The best shape of cluster for the extended Hubbard model on the sawtooth chain at n = 3/4

Spin-½ electrons move on an infinite one-dimensional lattice with sites A and B in each cell. Each cell's bonds, with the far end's cell offset in brackets, are of two types:
  α (base): A–A(1), with t = 1
  β (teeth): A–B, B–A(1), with t = 1.4
Coordination numbers are 4 for A, and 2 for B.

  H = Σ_bonds [−t T_ij + V n_i n_j] + Σ_sites U d_i,

with T_ij = Σ_σ (c†_iσ c_jσ + h.c.), n_i = n_i↑ + n_i↓ and d_i = n_i↑ n_i↓. Here V = −0.5 and U = 2. There are n = 3/4 electrons per site, or 3/2 per cell, and e is the ground-state energy per site.

Which of these clusters of five sites gives the highest lower bound on e? Sites are named by position, so B1 is site B of cell 1.
  (a) A0 A1 A2 A3 B3
  (b) B0 A1 A2 A3 B3
  (c) A0 B0 A1 A2 A3
  (d) A0 A1 B1 A2 A3
  (e) A0 B0 A1 A2 B2
  (f) A0 A1 B1 A2 B2
  (g) B0 A1 B1 A2 B2
  (h) A0 B0 A1 B1 A2

Bounds are rounded outwards (lower ones down, upper ones up). Gaps come from the printed numbers.

Averaging a ground state over the lattice's symmetries keeps its energy and gives equivalent terms equal means. So if a cluster operator h has the same total coefficient, for each type of term, as one cell of H − μ Σ n_i, then 2e − 1.5μ = ⟨h⟩, which is at least the lowest level λ of h over all sectors of particle number and Sᶻ. Each bound has its own best μ, and a cluster's means refer to a mixture of the lowest states of h with the right density. A cell has one α bond and two β bonds, so with the sites numbered as listed, equal weights are:
cluster | bonds | shape | weight of a bond (α, β) | of a site (A, B)
(a) | α 12 23 34, β 45 | path | 1/3, 2 | 1/4, 1
(b) | α 23 34, β 12 45 | path | 1/2, 1 | 1/3, 1/2
(c) | α 13 34 45, β 12 23 | triangle, two dangling sites | 1/3, 1 | 1/4, 1
(d) | α 12 24 45, β 23 34 | triangle, two dangling sites | 1/3, 1 | 1/4, 1
(e) | α 13 34, β 12 23 45 | triangle, two dangling sites | 1/2, 2/3 | 1/3, 1/2
(f) | α 12 24, β 23 34 45 | triangle, two dangling sites | 1/2, 2/3 | 1/3, 1/2
(g) | α 24, β 12 23 34 45 | triangle, two dangling sites | 1, 1/2 | 1/2, 1/3
(h) | α 13 35, β 12 23 34 45 | two triangles | 1/2, 1/2 | 1/3, 1/2

Upper bounds come from trial states. Uncorrelated sites, filled at random so as to minimize just the on-site terms, have energy −27/64. A Hartree–Fock state with no appreciable local spins and about equal densities on equivalent sites gives e ≤ −2.0074. Matrix-product states of bond dimension 16, 40 and 100 give e ≤ −2.0525, −2.0582 and −2.0594. A gap is the distance from a lower bound to −2.0594, relative to the energy −27/64 + 2.0594 ≈ 1.6375 gained over the uncorrelated sites.

Each bound is at its best μ. N lists the particle numbers in one optimal mixture, with uncertified probabilities.
cluster | equal weights | optimized weights | gap | N | seconds
(a) | −3.2327 | −2.6921 | 39% | 2 (0.01), 3 (0.06), 4 (0.81), 5 (0.06), 6 (0.06) | 0.3
(b) | −2.7939 | −2.6797 | 38% | 3 (0.11), 4 (0.89) | 0.1
(c) | −2.5289 | −2.4061 | 21% | 2 (0.010), 3 (0.187), 4 (0.621), 5 (0.180), others (0.002) | 0.4
(d) | −2.4965 | −2.4041 | 21% | 4 | 0.2
(e) | −2.5290 | −2.4061 | 21% | 3 (0.180), 4 (0.807), 5 (0.010), others (0.003) | 0.4
(f) | −2.3870 | −2.2097 | 9.2% | 2 (0.02), 3 (0.21), 4 (0.66), 5 (0.11) | 0.3
(g) | −2.2016 | −2.1716 | 6.9% | 3 (0.48), 4 (0.42), 5 (0.10) | 0.1
(h) | −2.3207 | −2.1844 | 7.6% | 3 (0.08), 4 (0.92) | 0.2

Cluster (g) is best either way. More bonds do not settle it: (h) has 6, against 5 in (g). Reweighting helps (a) most, by 0.5406.

The weights of (a), at μ = −2.67, round to
  h = −0.28 T_23 − 0.72 T_34 − 2.8 T_45 + 0.06 d_2 + 0.38 d_3 + 1.56 d_4 + 2 d_5 − 0.12 n_2 n_3 − 0.38 n_3 n_4 − n_4 n_5 + 0.19 n_2 + 0.27 n_3 + 2.21 n_4 + 2.67 n_5.
With 0, 1, 2, … electrons the lowest levels are about 0.00, −0.70, −1.371, −1.378, −1.384, −1.384, −1.384, −1.00, −0.58, 3.88, 8.68. The proved minimum gives e ≥ [−1.3838 − 2.67 × 1.5]/2 = −2.6944. A separate certificate, not shown, has less rounded coefficients, and its own minimum over all particle numbers gives −2.6921.

The weights of (h), at μ = −1.19, round to
  h = −(T_13 + T_35)/2 − 0.38(T_12 + T_45)/2 − 2.42(T_23 + T_34)/2 + 0.25(d_1 + d_5)/2 + 1.75 d_3 + 2(d_2 + d_4)/2 − 0.5(n_1 n_3 + n_3 n_5)/2 − 0.15(n_1 n_2 + n_4 n_5)/2 − 0.85(n_2 n_3 + n_3 n_4)/2 + 0.59(n_1 + n_5)/2 + 0.6 n_3 + 1.19(n_2 + n_4)/2.
The levels are about 0.00, −1.36, −2.570, −2.585, −2.584, −2.34, −2.08, −1.69, −0.98, 0.82, 2.76. The proved minimum gives e ≥ [−2.5852 − 1.19 × 1.5]/2 = −2.1851. A separate certificate with less rounded coefficients gives −2.1844.

For (g), at μ = −0.94, h is the sum over rows of the coefficient times the average of the operators.
operators | equal share | mean at equal shares (uncertified) | optimized coefficient, rounded
T_ij on β bonds, total −2.8:
  T_12, T_45 | 1/2 | 1.12 | −1.53
  T_23, T_34 | 1/2 | 1.13 | −1.27
d_i on B, total 2:
  d_1, d_5 | 2/3 | 0.07 | 0.94
  d_3 | 1/3 | 0.04 | 1.06
n_i n_j on β bonds, total −1:
  n_1 n_2, n_4 n_5 | 1/2 | 0.49 | −0.62
  n_2 n_3, n_3 n_4 | 1/2 | 0.28 | −0.38
n_i on B, total 0.94:
  n_1, n_5 | 2/3 | 0.72 | 1.18
  n_3 | 1/3 | 0.49 | −0.24
The terms that leave no choice add −T_24 + 2(d_2 + d_4)/2 − 0.5 n_2 n_4 + 0.94(n_2 + n_4)/2.
The levels are about 0.00, −1.47, −2.895, −2.935, −2.931, −2.930, −2.59, −1.65, −0.68, 0.54, 1.76. The proved minimum gives e ≥ [−2.9354 − 0.94 × 1.5]/2 = −2.1727. A separate certificate with less rounded coefficients gives −2.1716. Equal weights let ⟨n_1⟩ exceed ⟨n_3⟩ by 0.23, and the optimum brings both to about 0.62.

The gap 0.1122 of (g) splits among the terms of H by the difference of their uncertified means:
term | coefficient per site | mean in the bound | in the best trial state | part of the gap
T_ij on α bonds | −0.5 | 0.83023 | 0.69842 | 0.066
T_ij on β bonds | −1.4 | 1.13118 | 1.09371 | 0.052
d_i on A | 1 | 0.15211 | 0.14670 | −0.005
d_i on B | 1 | 0.06174 | 0.06568 | 0.004
n_i n_j on α bonds | −0.25 | 0.70765 | 0.69833 | 0.002
n_i n_j on β bonds | −0.5 | 0.41950 | 0.43371 | −0.007

Two shapes can share H, each adding its own λ. Pairing (g) with (h) gives −2.1695, and pairing it with (a), (b), (c), (d), (e) or (f) gains nothing at this precision.

Result: −2.1695 ≤ e ≤ −2.0594, a gap of 6.7%. The lower bound comes from pairing (g) with (h), by a separate certificate that is not shown. The best mean-field energy found, −2.0074, is too high by 0.0520 to 0.1621.

With U and V tripled, the optimized bounds become (a) −3.0584, (b) −3.0516, (c) −2.8271, (d) −2.8176, (e) −2.8254, (f) −2.6976, (g) −2.6600 and (h) −2.6725, so the lead is unchanged.